¹²⁸Sn in the d5/2–g7/2–s1/2–d3/2–h11/2 shell model with a contact force

¹²⁸Sn is modelled as 28 neutrons outside an inert ¹⁰⁰Sn core, in the finite basis of the orbits 1d5/2, 0g7/2, 2s1/2, 1d3/2 and 0h11/2 at ε = 0, 0.2, 2.4, 2.6 and 3 MeV. They interact only through the contact force −C b³ δ(r₁ − r₂), for oscillator orbitals of length b, with C = 60 MeV. Bound the ground-state energy E, the lowest of 2,894 levels.

Bounds are rounded outwards (lower ones down, upper ones up). Gaps come from the printed numbers, and each set of other percentages is rounded to sum to 100%, counting any unlisted rest.

Some diagonal elements of the interaction V, in MeV:
s1/2–s1/2, J = 0: −1.92
s1/2–d3/2, J = 1, 2: 0, −0.36
s1/2–h11/2, J = 5, 6: −0.28, 0
d3/2–d3/2, J = 0, 2: −1.40, −0.28
d3/2–h11/2, J = 4…7: 0, −0.12, 0, −0.38
h11/2–h11/2, J = 0, 2, 4, 6, 8, 10: −2.84, −0.70, −0.37, −0.23, −0.15, −0.09
Between J = 0 pairs in d5/2, g7/2, s1/2, d3/2, h11/2, V ≈ [−2.10, −1.09, −0.78, −1.71, −1.26; −1.09, −2.30, −0.55, −0.89, −2.43; −0.78, −0.55, −1.92, −0.64, −0.64; −1.71, −0.89, −0.64, −1.40, −1.03; −1.26, −2.43, −0.64, −1.03, −2.84].

Average over all determinants of (d5/2)⁶ (g7/2)⁸ (s1/2)² (d3/2)⁴ (h11/2)⁸. Pair counts times means of the unrounded V are 15·(−0.4196) for d5/2–d5/2, 48·(−0.1571) for d5/2–g7/2, 12·(−0.2250) for d5/2–s1/2, 24·(−0.3497) for d5/2–d3/2, 48·(−0.1485) for d5/2–h11/2, 28·(−0.3281) for g7/2–g7/2, 16·(−0.1380) for g7/2–s1/2, 32·(−0.1571) for g7/2–d3/2, 64·(−0.2480) for g7/2–h11/2, 1·(−1.9199) for s1/2–s1/2, 8·(−0.2250) for s1/2–d3/2, 16·(−0.1297) for s1/2–h11/2, 6·(−0.4662) for d3/2–d3/2, 32·(−0.1485) for d3/2–h11/2 and 28·(−0.2582) for h11/2–h11/2. With Σε = 40.8, this centroid gives E ≤ −44.12.

H is the sum over 378 pairs of V + (ε₁ + ε₂)/27, whose lowest eigenvalues are at least −6.747 (J = 0⁺), −2.266 (J = 2⁺), −2.049 (J = 0⁺) and −1.259 (J = 0⁺). So E ≥ 378·(−6.747) ≥ −2550.37.

Minimizing ⟨H⟩ over two-body density matrices that obey necessary conditions gives a lower bound. Coupled to good angular momentum, the matrix has 160 entries. D, Q and G require ⟨O†O⟩ ≥ 0 for O = aa, a†a† and a†a, and T1 and T2 require ⟨O†O + OO†⟩ ≥ 0 for a†a†a† and a†a†a, in blocks labelled by the rank and parity of O. Where a row's optimum clearly violates a block not yet imposed, one is named.
conditions | blocks, largest size | E ≥ | gap | violated eigenvalue | time
D | 17, 9 | −2550.264 | 32447% | G(1⁺): −25 | 40 ms
DQ | 34, 9 | −77.777 | 337% | G(1⁺): −0.31 | 90 ms
DG | 37, 14 | −52.368 | 7.1% | Q(0⁺): −0.70 | 0.2 s
DQG | 54, 14 | −51.861 | 0.53% | T2(7/2⁻): −0.0044 | 0.2 s
+T1 | 81, 37 | −51.861 | 0.53% | T2(7/2⁻): −0.0044 | 0.9 s
+T2 | 112, 118 | −51.825 | 0.065% | – | 15 s
From above, Hartree–Fock (0.2 s) gives −45.264, seniority 0 (14 states, 10 ms) gives −51.818 and diagonalization in the better parity sector (1,504 states, 0.6 s) gives −51.820. So −51.825 ≤ E ≤ −51.820 MeV, with the lower bound from the +T2 row, whose own certificate isn't printed. Gaps to that upper bound are shares of 7.700 MeV, the trial state's gain below the centroid.

In the trial state, the DQG certificate's squares make up its gap of 0.041 MeV (Q 89%, G 11%). Of its 20 G blocks, these matter most. Listed, from unrounded values, are the lowest eigenvalue at the DQ optimum, the MeV lost if the block is dropped, its squares' value in the trial state, and the main transitions in its leading square.
block | eigenvalue | loss | value | transitions
(1⁺) | −0.31 | 1.6 | <0.001 | 36% h11/2→h11/2, 33% d5/2→d5/2, 6% d3/2→d5/2
(3⁺) | −0.31 | 0.079 | <0.001 | 46% h11/2→h11/2, 22% d5/2→d5/2, 11% s1/2→d5/2
(7⁺) | −0.31 | 0.020 | <0.001 | 51% h11/2→h11/2, 49% g7/2→g7/2
(5⁺) | −0.31 | 0.016 | <0.001 | 68% h11/2→h11/2, 29% d5/2→d5/2

The orbits' occupations (uncertified), and the number of pairs in the fullest J = 0 state, with I the total spin:
optimum | d5/2 | g7/2 | s1/2 | d3/2 | h11/2 | pairs | ⟨I²⟩
DQ | 5.48 | 7.24 | 1.72 | 3.44 | 10.13 | 6.74 | −171.7
DQG | 5.79 | 7.64 | 1.76 | 3.53 | 9.28 | 2.47 | 0.0
+T1 | 5.79 | 7.64 | 1.76 | 3.53 | 9.28 | 2.47 | 0.0
+T2 | 5.79 | 7.64 | 1.75 | 3.52 | 9.30 | 2.48 | 0.01
Hartree–Fock | 6.00 | 8.00 | 2.00 | 4.00 | 8.00 | 1.00 | 20.0
seniority 0 | 5.78 | 7.63 | 1.75 | 3.52 | 9.31 | 2.48 | 0
diagonalization | 5.78 | 7.64 | 1.75 | 3.52 | 9.30 | 2.48 | 0

Neighbouring nuclei, with the same H, have these two lower bounds and upper bound:
nucleus | DQG | +T2 | E ≤
¹²⁶Sn | −49.29 | −49.19 | −49.17
¹²⁷Sn | −50.59 | −50.52 | −48.03
¹²⁸Sn | −51.87 | −51.83 | −51.82
¹²⁹Sn | −53.13 | −53.12 | −50.70
¹³⁰Sn | −54.38 | −54.38 | −54.37
Removing a neutron from ¹²⁸Sn changes E by 1.30 to 3.80 MeV. E(¹²⁷Sn) + E(¹²⁹Sn) − 2E(¹²⁸Sn) is between 0.00 and 4.93, which leaves its sign open.